Ising model on the triangles-in-kagome lattice, with J₁, J₁′ and J₂

The infinite triangles-in-kagome lattice has sites (2,0), (0,2), (2,2) of type A and (−1,−1), (2,−1), (1,1), (2,1), (−1,2), (1,2) of type B, repeated with periods (4,0) and (0,4), with metric R² = x² + xy + y². Each site has a spin σ = ±1, and H = Σ J σᵢσⱼ, counting each pair once, with couplings labelled by symmetry class.

class | R² | example | pairs per site
1 | 1 | (2,0) to (1,1), A–B | 4/3
1′ | 1 | (1,1) to (2,1), B–B | 2/3
2 | 3 | (2,0) to (1,2), A–B | 2/3

Bound the ground-state energy per site, E₀, for (J₁, J₁′, J₂) = (3, 2, −3), (−3, 1, 2), (−3, 1, 1) and (4, 1, −1).

With spatial averages C = ⟨σᵢσⱼ⟩, the energy per site is E = (4/3)J₁C₁ + (2/3)J₁′C₁′ + (2/3)J₂C₂. An inequality that holds in every state of a small cluster can be averaged over all the cluster's symmetry images. That makes it a linear constraint on these moments in any configuration, periodic or not. Below, a, b, c, … are the values on a cluster's sites, in order, and brackets give the classes of their pairs. Each step adds a constraint that the last optimum violates, and minimizes E again. The steps were picked from a wider search, with the final certificate known.

For (3, 2, −3), E = 4C₁ + (4/3)C₁′ − 2C₂. Term by term, E ≥ −22/3 at the moments (C₁, C₁′, C₂) = (−1, −1, 1).
On the equilateral triangle a (2,0), b (1,1), c (2,1) [ab, ac in class 1; bc in 1′], ⟨(a+b+c)²⟩ = 3 + 4C₁ + 2C₁′ ≥ 1, as the sum is odd, so L₁ = 1 + 2C₁ + C₁′ ≥ 0. It was −2 at the last optimum; now linear programming gives E ≥ −14/3 at (−1, 1, 1).
On the triangle a (2,0), b (1,1), c (1,2) [ab in 1; bc in 1′; ac in 2], (a+b−c)² ≥ 1 gives L₂ = 1 + C₁ − C₁′ − C₂ ≥ 0. It was −2; now E ≥ −34/9 at (−1/3, −1/3, 1).
The certificate is E + 34/9 = (16/9)L₁ + (4/9)L₂ + (14/9)(1 − C₂), in which no term is negative. From above, a search of periodic cells suggests σ = −1 only where x + 2y ≡ 0 mod 4 (9-site cell). Per cell 8 of 12, 4 of 6 and 0 of 6 pairs are antiparallel, which matches the optimum, so E₀ = −34/9.
Relative to the ordering energy (a uniformly random configuration’s energy minus this one’s), 34/9, the gap went 94%, 24%, 0, and dropping one constraint reopens it to 94% (L₁) or 24% (L₂). For general couplings the multipliers are (4J₁ + 2J₁′)/9 on L₁, (4J₁ − 4J₁′)/9 on L₂ and (4J₁′ − 4J₁ − 6J₂)/9 on (1 − C₂). Varying J₂ alone, the proof holds for J₂ ≤ −2/3. Above −2/3 the structure is beaten by σ = +1 on type A and σ = −1 on type B, with moments (−1, 1, −1).

For (−3, 1, 2), E = −4C₁ + (2/3)C₁′ + (4/3)C₂. With L₁ and L₂, E ≥ −6 at (1, −1, −1).
On the sites of L₁, (b+c−a)² ≥ 1 gives L₃ = 1 − 2C₁ + C₁′ ≥ 0. It was −2; now E ≥ −14/3 at (1, 1, −1).
On the sites of L₂, (a−b+c)² ≥ 1 gives L₄ = 1 − C₁ − C₁′ + C₂ ≥ 0. It was −2; now E ≥ −26/9 at (1/3, −1/3, −1).
The certificate is E + 26/9 = (14/9)L₃ + (8/9)L₄ + (4/9)(1 + C₂). Take σ = −1 only where x ≡ 2 mod 4 (9-site cell). Per cell 4 of 12, 4 of 6 and 6 of 6 pairs are antiparallel, which matches the optimum, so E₀ = −26/9.
Relative to the ordering energy, 26/9, the gap went 108%, 62%, 0, and dropping one constraint reopens it to 108% (L₃) or 62% (L₄). As C₁ = 1/3 − (1/3)L₃ − (1/3)L₄ + (1/3)(1 + C₂), any configuration within ε of E₀ has 1/3 − (3/8)ε ≤ C₁ ≤ 1/3 + (3/4)ε.

For (−3, 1, 1), E = −4C₁ + (2/3)C₁′ + (2/3)C₂. With L₁ to L₄, E ≥ −8/3 at (1, 1, 1).
The certificate is E + 8/3 = (4/3)L₃ + (2/3)L₄ + (2/3)(1 − C₁). Take σ = +1 everywhere. Per cell 0 of 12, 0 of 6 and 0 of 6 pairs are antiparallel, which matches the optimum, so E₀ = −8/3.
Relative to the ordering energy, 8/3, dropping one constraint reopens the gap to 100% (L₃) or 50% (L₄). For general couplings the multipliers are (2J₁′ + 2J₂)/3 on L₃, 2J₂/3 on L₄ and (−4J₁ − 4J₁′ − 6J₂)/3 on (1 − C₁). Varying J₂ alone, the proof holds for 0 ≤ J₂ ≤ 4/3. Above 4/3 the structure is beaten by σ = −1 only where x ≡ 2 mod 4 (9-site cell), with moments (1/3, −1/3, −1).

For (4, 1, −1), E = (16/3)C₁ + (2/3)C₁′ − (2/3)C₂. With L₁ to L₄, E ≥ −4 at (−1, 1, −1).
The certificate is E + 4 = (4/3)L₁ + (2/3)L₂ + 2(1 + C₁). Take σ = +1 on type A and σ = −1 on type B. Per cell 12 of 12, 0 of 6 and 6 of 6 pairs are antiparallel, which matches the optimum, so E₀ = −4.
Relative to the ordering energy, 4, dropping one constraint reopens the gap to 67% (L₁) or 33% (L₂). For general couplings the multipliers are (2J₁′ − 2J₂)/3 on L₁, −2J₂/3 on L₂ and (4J₁ − 4J₁′ + 6J₂)/3 on (1 + C₁). Varying J₁′ alone, the proof holds for −1 ≤ J₁′ ≤ 5/2. Above 5/2 the structure is beaten by σ = −1 only where x + 2y ≡ 0 mod 4 (9-site cell), with moments (−1/3, −1/3, 1).

The searches whose results were kept took under 0.01 s, with candidate clusters and inequalities already listed.